Quantum Max Cut on a ring of 4 linked tetrahedra, with weights

On 16 qubits, hᵢⱼ = (1 − SWAPᵢⱼ)/2 projects on a singlet. Bound the top eigenvalue λ of Σ w hᵢⱼ over the 28 edges:
w = 3 on 1–4, 5–8, 9–12, 13–16
w = 2 on the path 1–2–…–16, 1–3, 1–16, 2–4, 5–7, 6–8, 9–11, 10–12, 13–15, 14–16

Bounds are rounded outwards (lower ones down, upper ones up). Percentages come from the printed bounds, and the share of λ that the matching achieves is rounded down.

Any state's score bounds λ from below. A maximum cut, {1,3,5,7,9,11,13,15} | {2,4,6,8,10,12,14,16}, misses 1–3, 2–4, 5–7, 6–8, 9–11, 10–12, 13–15, 14–16, and scores 44/2 as a product state. Singlets on the matching 1–4, 2–3, 5–8, 6–7, 9–12, 10–11, 13–16, 14–15 leave 1/4 on the other edges, and score 20 + 40/4 = 30.

From above, a star of d edges has Σh ≤ (d+1)/2, so the positive parts of 2⟨h⟩ − 1 form a fractional matching. Its dual, yᵢ + yⱼ ≥ w with y = 2 on {4,12,13}, 3/2 on {5,6,8}, 1 on {1,2,3,9,10,11,14,15,16} and 1/2 on {7}, gives λ ≤ (60 + 20)/2 = 40.

Squares of Hermitian operators are nonnegative, and expand by h² = h and {hᵢⱼ, hᵢₖ} = (hᵢⱼ + hᵢₖ − hⱼₖ)/2. Images are under the 128 symmetries generated by (6 7), (10 11), (14 15), (2 3), (1 4)(5 16)(6 14)(7 15)(8 13)(9 12) and (1 5 9 13)(2 6 10 14)(3 7 11 15)(4 8 12 16).
  (3 − (h₁,₂ + h₁,₃ + h₁,₁₆) − 2h₁,₄)² = 9 − 3(h₁,₂ + h₁,₃ + h₁,₁₆) − 5h₁,₄ − 0.5(h₂,₃ + h₂,₁₆ + h₃,₁₆) − (h₂,₄ + h₃,₄ + h₄,₁₆), weight 3, 8 images
  (5 − 2(h₁,₂ + h₁,₃ + h₁,₁₆) − 3h₁,₄)² = 25 − 9(h₁,₂ + h₁,₃ + h₁,₁₆) − 12h₁,₄ − 2(h₂,₃ + h₂,₁₆ + h₃,₁₆) − 3(h₂,₄ + h₃,₄ + h₄,₁₆), weight 1, 8 images
  (10 − 3(h₁,₂ + h₁,₃) − 7h₁,₄ − 4h₁,₁₆)² = 100 − 30(h₁,₂ + h₁,₃) − 56h₁,₄ − 38h₁,₁₆ − 4.5h₂,₃ − 10.5(h₂,₄ + h₃,₄) − 6(h₂,₁₆ + h₃,₁₆) − 14h₄,₁₆, weight 1, 8 images
  (3 − 2(h₁,₂ + h₁,₃ + h₂,₃))² = 9 − 6(h₁,₂ + h₁,₃ + h₂,₃), weight 8, 8 images
The weighted sum is ≥ 0, with constant 8×3×9 + 8×25 + 8×100 + 8×8×9 = 1792. Dropping non-edges, each coefficient of −h should reach 56w:
  16 edges like 1–2: 3×3 + 3×1 + 9 + 3 + 30 + 10.5 + 8×6 = 112.5
  1–4, 5–8, 9–12, 13–16: 2×3×5 + 2×12 + 2×56 = 166, short by 2 each
  1–16, 4–5, 8–9, 12–13: 2×3×3 + 2×9 + 2×38 = 112
  2–3, 6–7, 10–11, 14–15: 2×3×0.5 + 2×2 + 2×4.5 + 2×8×6 = 112
Since h ≤ 1, λ ≤ (1792 + 8)/56 < 32.1429.

Diagonalization certifies 30.6605 ≤ λ ≤ 30.6606. Measured from the lower end, the stars are 30% off and these squares 4.8%. At level k of a hierarchy, a semidefinite program finds the best sum of squares of degree-k polynomials in Paulis or swaps:
  Pauli level 1 (13 moments): λ ≤ 36.0001, 17% off
  swap level 1 (289 moments, 0.1 s): λ ≤ 30.8000, 0.45% off
  Pauli level 2 (289 moments, 0.4 s): λ ≤ 30.6617, 0.0039% off

Uncertified ⟨h⟩ at swap level 1 (in brackets, the top eigenstate), for one edge of each symmetry class: 0.26 (0.25) on 1–2, 0.86 (0.92) on 1–4, 0.53 (0.45) on 1–16, 0.97 (1.00) on 2–3. The relaxation puts 7.511 on the 21 pairs within {1…7}, where a total spin ≥ 1/2 allows (7 − 1)(7 + 3)/8 = 7.5. That constraint with its symmetry images gives 30.7960, closing 3% of the gap.

Total spin 8 scores 0. For each lower total spin S, the top eigenvalue, and its bound from swap level 1 with ⟨hS²⟩ = S(S+1)⟨h⟩ imposed:
  S = 7, irrep [15,1], dimension 16 − 1 = 15: 7; bound 7.066
  S = 6, irrep [14,2], dimension 120 − 16 = 104: 13.572; bound 14.002
  S = 5, irrep [13,3], dimension 560 − 120 = 440: 19.108; bound 19.774
  S = 4, irrep [12,4], dimension 1820 − 560 = 1260: 22.933; bound 23.728
  S = 3, irrep [11,5], dimension 4368 − 1820 = 2548: 25.013; bound 26.699
  S = 2, irrep [10,6], dimension 8008 − 4368 = 3640: 26.994; bound 28.846
  S = 1, irrep [9,7], dimension 11440 − 8008 = 3432: 28.923; bound 30.232
  S = 0, irrep [8,8], dimension 12870 − 11440 = 1430: 30.661; bound 30.800
Only S = 0 has a bound reaching λ.

By the printed squares alone, the matching achieves 30/32.1429 ≥ 93.3% of λ.